Lowest level of an octomino with hard, repulsive and free walls

A B ·
C D E
F G H

In the union of these 8 unit squares, a particle has the energy ∫|∇ψ|² + ∮αψ², so that ∂ψ/∂n + αψ = 0 on the boundary. Here α = 0 (free, or Neumann) along the left of ACF and the bottom of FGH; α = 2 along the top of AB and the right of B; and α = ∞ (hard, ψ = 0) on every other wall. Bound the lowest eigenvalue λ, in the continuum. Also bound s = ∫ψ² over the walls with α = 2, for the normalized ground state.

Bounds are rounded outwards (lower ones down, upper ones up). Gaps and the bounds on s come from the printed numbers.

Along a straight run of squares, the energy per unit probability is at least the lowest level of an interval with the same length and end coefficients.

direction | runs | length | α at the ends | level ≥
along x | AB | 2 | 0, 2 | 0.399
along x | CDE, FGH | 3 | 0, ∞ | 0.274
along y | ACF, BDG | 3 | 0, 2 | 0.202
along y | EH | 2 | 0, ∞ | 0.616

No square's two runs are cheaper than C's, so slicing gives λ ≥ 0.476.

From above, try a piecewise bilinear ψ with these corner values:

 3  2  1  ·
 9  7  0  0
13 11  6  0
15 13  7  0

Summed over A to H, ∫|∇ψ|² = (196 + 156 + 120 + 370 + 144 + 48 + 196 + 256)/6 = 743/3 and ∫ψ² = (1090 + 294 + 3660 + 1480 + 144 + 6108 + 3178 + 508)/36 = 8231/18. The integral of ψ² is 9 where α = 2. So λ ≤ 4782/8231 ≤ 0.5810.

Hersch's method gives each shared edge its own number p, and adds p∫ψ² over that edge to the energy on one side and −p∫ψ² on the other, which changes nothing in total. Each square then separates into intervals with these Robin coefficients at their ends (α at walls), and λ is at least the lowest square's level. The table gives each interval's two coefficients and its ground state, with rounded constants and coordinates measured within the square, and adds up the exact levels, each rounded down.

square | x ends: ground state | y ends: ground state | level ≥
A | (0, 0.41): cos(0.600x) | (−0.59, 2): sin(0.395(1−y) + 0.19) | 0.359 + 0.155 = 0.514
B | (−0.41, 2): sin(0.705(1−x) + 0.34) | (−0.66, 2): sin(0.118(1−y) + 0.059) | 0.497 + 0.013 = 0.510
C | (0, 0.37): cos(0.573x) | (−0.24, 0.59): cos(0.432y + 0.51) | 0.328 + 0.186 = 0.514
D | (−0.37, 1.39): sin(0.612(1−x) + 0.41) | (−0.3, 0.66): sin(0.380(1−y) + 0.52) | 0.374 + 0.144 = 0.518
E | (−1.39, ∞): sinh(1.12(1−x)) | (−0.32, ∞): sin(1.34(1−y)) | −1.266 + 1.783 = 0.517
F | (0, 0.33): cos(0.545x) | (0, 0.24): cos(0.471y) | 0.296 + 0.221 = 0.517
G | (−0.33, 0.92): sin(0.489(1−x) + 0.49) | (0, 0.3): cos(0.522y) | 0.238 + 0.272 = 0.510
H | (−0.92, ∞): sin(0.486(1−x)) | (0, 0.32): cos(0.537y) | 0.236 + 0.288 = 0.524

Hence λ ≥ 0.510, set by B and G. Subdividing tightens this. Each row below uses the optimal p on its grid for the lower bound, and Rayleigh–Ritz with piecewise biquadratic functions for the upper one. Graded parts grow as 1:3:5:… from both ends.

parts per side | numbers p | functions | lower | upper | gap/upper | time
1 | 10 | 38 | 0.516 | 0.547 | 5.7% | 7 ms
2 equal | 52 | 140 | 0.521 | 0.542 | 3.9% | 10 ms
4 graded | 232 | 536 | 0.5275 | 0.5370 | 1.8% | 30 ms
8 graded | 976 | 2096 | 0.5311 | 0.5352 | 0.77% | 90 ms
16 graded | 4000 | 8288 | 0.5328 | 0.5346 | 0.34% | 0.4 s

If α = 2 is changed to β, the old ground state shows that the new level is at most 0.5346 + (β − 2)s.

β | lower | upper | hence
1 | 0.4859 | 0.4896 | s ≤ 0.0487
1.8 | 0.5262 | 0.5289 | s ≤ 0.0420
2.2 | 0.5374 | 0.5398 | s ≥ 0.0140
3 | 0.5521 | 0.5542 | s ≥ 0.0175

The best biquadratic trial state has s = 0.0272, with 81.7% along the top of AB and 18.3% along the right of B.